Six strictly correlated electrons in a row of four model atoms

On a continuous line, the density ρ is a sum of normalized peaks, with weights 2 for exp(−2|x|), 1.25 for exp(−2|x − 4|), 1 for exp(−2|x − 9|) and 1.75 for exp(−|x − 15|). Pairs at distance d repel with w = exp(−d/4). V is the least mean repulsion of any plan, a joint distribution of the six positions with density ρ.

Bounds on the repulsion are rounded outwards (lower ones down, upper ones up). Gaps come from the printed numbers.

Let N(x) be the mean number to the left of x. For falling, convex w, Seidl's plan is optimal (Colombo, De Pascale and Di Marino): draw t uniformly from (0, 1), and put the electrons where N(x) = t, t + 1, t + 2, t + 3, t + 4 and t + 5. It keeps the count in every interval as steady as whole numbers allow. Here the electrons' territories meet at x = 0.00, 2.12, 4.46, 9.34 and 14.85.

To bound its energy, cut t into K equal slices. Since w is convex, a pair's mean repulsion in a slice is at least w at its mean distance (Jensen), and at most the chord of w there, drawn across all distances that the positions' ranges allow (w at the least, if they are unbounded). For K = 5, with the chords from unrounded positions:
t | ranges of the positions | mean positions | repulsion ≥ | ≤
0 to 0.2 | −∞ to −0.80, 0.00 to 0.11, 2.12 to 3.43, 4.46 to 5.26, 9.34 to 10.09, 14.85 to 15.09 | −1.305, 0.054, 3.000, 4.757, 9.627, 14.970 | 3.779 | 4.136
0.2 to 0.4 | −0.80 to −0.46, 0.11 to 0.26, 3.43 to 3.78, 5.26 to 8.39, 10.09 to 13.24, 15.09 to 15.38 | −0.61, 0.18, 3.62, 7.36, 11.87, 15.23 | 3.503 | 3.742
0.4 to 0.6 | −0.46 to −0.26, 0.26 to 0.46, 3.78 to 3.98, 8.39 to 8.82, 13.24 to 14.08, 15.38 to 15.78 | −0.350, 0.350, 3.885, 8.636, 13.719, 15.566 | 3.469 | 3.487
0.6 to 0.8 | −0.26 to −0.11, 0.46 to 0.80, 3.98 to 4.16, 8.82 to 9.05, 14.08 to 14.54, 15.78 to 16.48 | −0.18, 0.61, 4.07, 8.94, 14.33, 16.09 | 3.405 | 3.419
0.8 to 1 | −0.11 to 0.00, 0.80 to 2.12, 4.16 to 4.46, 9.05 to 9.34, 14.54 to 14.85, 16.48 to ∞ | −0.05, 1.23, 4.30, 9.18, 14.70, 17.48 | 3.135 | 3.396

Averaging over the slices, with the last upper bound standing for V in gap/V:
K | V ≥ | V ≤ | gap/V | time
1 | 3.37 | 5.46 | 60% | 0.02 s
2 | 3.41 | 4.14 | 21% | 0.03 s
5 | 3.4582 | 3.6360 | 5.1% | 0.08 s
20 | 3.4720 | 3.4956 | 0.68% | 0.2 s
100 | 3.47366 | 3.47640 | 0.079% | 1 s
500 | 3.47385 | 3.47423 | 0.011% | 6 s

The dual certificate is the Kantorovich potential u, whose slope at x is the leftward force from the other electrons when one is at x. With u(−∞) = 0, uncertified and from unrounded positions:
x | ρ | N(x) | the others | u′ | u
−1.5 | 0.10 | 0.050 | 0.0, 2.8, 4.6, 9.4, 14.9 | 0.33 | 1.39
0 | 2.0 | 1.000 | −4.2, 2.1, 4.5, 9.3, 14.8 | 0.17 | 1.90
1.5 | 0.11 | 1.954 | 0.0, 4.4, 9.3, 14.8, 18.0 | 9×10⁻⁵ | 1.85
3 | 0.17 | 2.082 | −1.2, 0.0, 4.7, 9.5, 14.9 | 0.02 | 1.86
4.5 | 0.46 | 3.020 | −2.0, 0.0, 2.4, 9.4, 14.9 | −0.19 | 1.79
6 | 0.025 | 3.240 | −0.7, 0.1, 3.5, 10.6, 15.1 | −0.13 | 1.52
7.5 | 0.051 | 3.275 | −0.6, 0.2, 3.6, 11.6, 15.2 | −0.04 | 1.40
9 | 1.0 | 3.752 | −0.1, 0.7, 4.1, 14.4, 16.3 | −0.03 | 1.36
10.5 | 0.060 | 4.235 | −0.7, 0.1, 3.5, 5.8, 15.1 | −0.08 | 1.24
12 | 0.046 | 4.292 | −0.6, 0.2, 3.6, 7.8, 15.2 | −0.03 | 1.15
13.5 | 0.20 | 4.445 | −0.4, 0.3, 3.8, 8.5, 15.5 | 0.04 | 1.17
15 | 0.88 | 5.125 | −1.0, 0.1, 3.2, 4.8, 9.7 | −0.11 | 1.22
16.5 | 0.20 | 5.805 | −0.1, 0.8, 4.2, 9.1, 14.5 | −0.21 | 0.91
18 | 0.044 | 5.956 | 0.0, 1.5, 4.4, 9.3, 14.8 | −0.16 | 0.63

Moving the peaks, with their shapes fixed (K = 200):
centres | V ≥ | V ≤
0, 2, 4.5, 7.5 | 6.1147 | 6.1163
0, 3, 6.75, 11.25 | 4.4731 | 4.4745
0, 6, 13.5, 22.5 | 2.4181 | 2.4194
0, 8, 18, 30 | 1.9279 | 1.9296